Magnetization steps of spins 1/2 on a polyhedron of 4 triangles and 6 quadrilaterals

All 10 sites have spin s = 1/2. H = Σ J Sᵢ·Sⱼ over 18 bonds:
J = 1 on the path 1–2–…–10, 1–7, 1–10, 2–10, 3–6, 3–7, 4–10, 5–10, 6–9, 8–10
Bound the lowest energy E(S) of each total spin. With M the total Sᶻ, which M are provably the ground state's in H − hM?

Bounds on E(S) are rounded outwards (lower ones down, upper ones up), and the largest ε is rounded up. Gaps, steps and percentages come from the printed numbers.

The polarized state has E(5) = 18×0.25 = 4.5. A magnon Σ uᵢS⁻ᵢ lowers this by ε if εuᵢ = Σⱼ J sⱼ(uᵢ − uⱼ). Here Σⱼ J sⱼ is 1.5 on {1,2,4,5,8,9}, 2 on {3,6,7} and 3 on {10}, which leads to ε(ε − 2)(ε² − 5ε + 5)(ε³ − (11/2)ε² + 9ε − 35/8)² = 0. The largest ε is the top root of ε² − 5ε + 5, just under 3.6181. Magnons are bosons whose hard cores and SᶻSᶻ repulsion (J > 0) only raise the energy, so E(5 − k) ≥ 4.5 − 3.6181k, and ε is the saturation field.

For S = 3, split H − 3M into solvable pieces and their symmetry images, whose minima add up to a lower bound. S(A) sums the spins on the sites A, and a ⊗ b → c gives the sizes of two spins and of their sum. M′ is a piece's own M:
  0.4 S₁·S₂ − 0.4M′ is least at 1/2 ⊗ 1/2 → 0: 0.4×(−0.75) − 0.4×0 = −0.3; likewise S₄·S₅ and S₈·S₉
  S₃·S(2,4) − 1.5M′ is least at 1/2 ⊗ 1 → 1/2: −1 − 1.5×(1/2) = −1.75; likewise S₆·S(5,9) and S₇·S(1,8)
  0.02 S₁₀·S(1,2,4,9) − 0.05M′ is least at 1/2 ⊗ 2 → 3/2: 0.02×(−1.5) − 0.05×(3/2) = −0.105 [6 images]
  0.32 S₁₀·S(1,2,4,5,8,9) is least at 1/2 ⊗ 3 → 5/2: 0.32×(−2) = −0.64
  0.3 S(1,2,10)² − 0.9M′ is least at spin 1/2: 0.3×0.75 − 0.9×(1/2) = −0.225; likewise S(4,5,10)² and S(8,9,10)²
  0.5 S(3,6,7)² − 1.5M′ is least at spin 1/2: 0.5×0.75 − 1.5×(1/2) = −0.375
Bonds in several pieces get their full J: 0.6 + 0.4 = 1 on 1–2; 0.6 + 0.32 + 4×0.02 = 1 on 1–10 (and bonds equivalent by symmetry). The pieces' fields total 1.5 + 0.9 + 0.4 + 4×0.05 = 3 on 1, 2, 4, 5, 8, 9; 2×1.5 = 3 on 3, 6, 7; 3×0.9 + 6×0.05 = 3 on 10. Subtract the squares' s(s+1) terms, 3.15. The sum is −3×0.3 − 3×1.75 − 6×0.105 − 0.64 − 3×0.225 − 0.375 − 3.15 = −11.62, so at M = S, E(S) ≥ −11.62 + 3S.

A moment bound minimizes ⟨H⟩ requiring only ⟨O†O⟩ ≥ 0 for spin polynomials O of a given degree (at degree 3, scalars and vectors on connected sites), and that S² acts as S(S+1) in the moments used. From degree 2 it also uses two facts about a sector's lowest state: ⟨[H, Sᵢ·Sⱼ×Sₖ]⟩ = 0, and ⟨[O, [H, O]]⟩ ≥ 0 for O = Σ c Sᵢ·Sⱼ. At S = 3 the sizes are 10 (<0.1 s), 126 (<0.1 s) and 508 (0.4 s) moments. Certified bounds on E(S), with the pieces retuned for each S:
S | multiplets | magnons ≥ | pieces ≥ | degree 1 ≥ | degree 2 ≥ | degree 3 ≥ | trial ≤
4 | 9 | 0.881 | 0.545 | −4.306 | 0.881 | 0.881 | 0.882
3 | 35 | −2.737 | −2.620 | −6.335 | −1.908 | −1.819 | −1.811
2 | 75 | −6.355 | −5.100 | −7.613 | −3.686 | −3.541 | −3.481
1 | 90 | −9.973 | −6.000 | −8.260 | −4.819 | −4.695 | −4.674
0 | 42 | −13.591 | −6.000 | −8.228 | −5.083 | −4.970 | −4.963

Relative to the spectrum's width, about 4.5 + 4.963 = 9.463, the worst gaps to the trial energies are 91% for magnons (at S = 0), 17% for pieces (at S = 2), 55% for degree 1 (at S = 4), 2.2% for degree 2 (at S = 2) and 0.63% for degree 3 (at S = 2).

M = S is lowest wherever its trial energy − hS is below the lower bound − hS′ of every other spin S′. That proves these steps below saturation:
  M = 0 between h = 0 and −4.695 + 4.963 = 0.268
  M = 1 between h = −4.674 + 4.97 = 0.296 and −3.541 + 4.674 = 1.133
  M = 2 between h = −3.481 + 4.695 = 1.214 and −1.819 + 3.481 = 1.662
  M = 3 between h = −1.811 + 3.541 = 1.73 and 0.881 + 1.811 = 2.692
  M = 4 between h = 0.882 + 1.819 = 2.701 and 4.5 − 0.882 = 3.618
The widest of these, at 3/5 of the full M, spans 27% of the saturation field.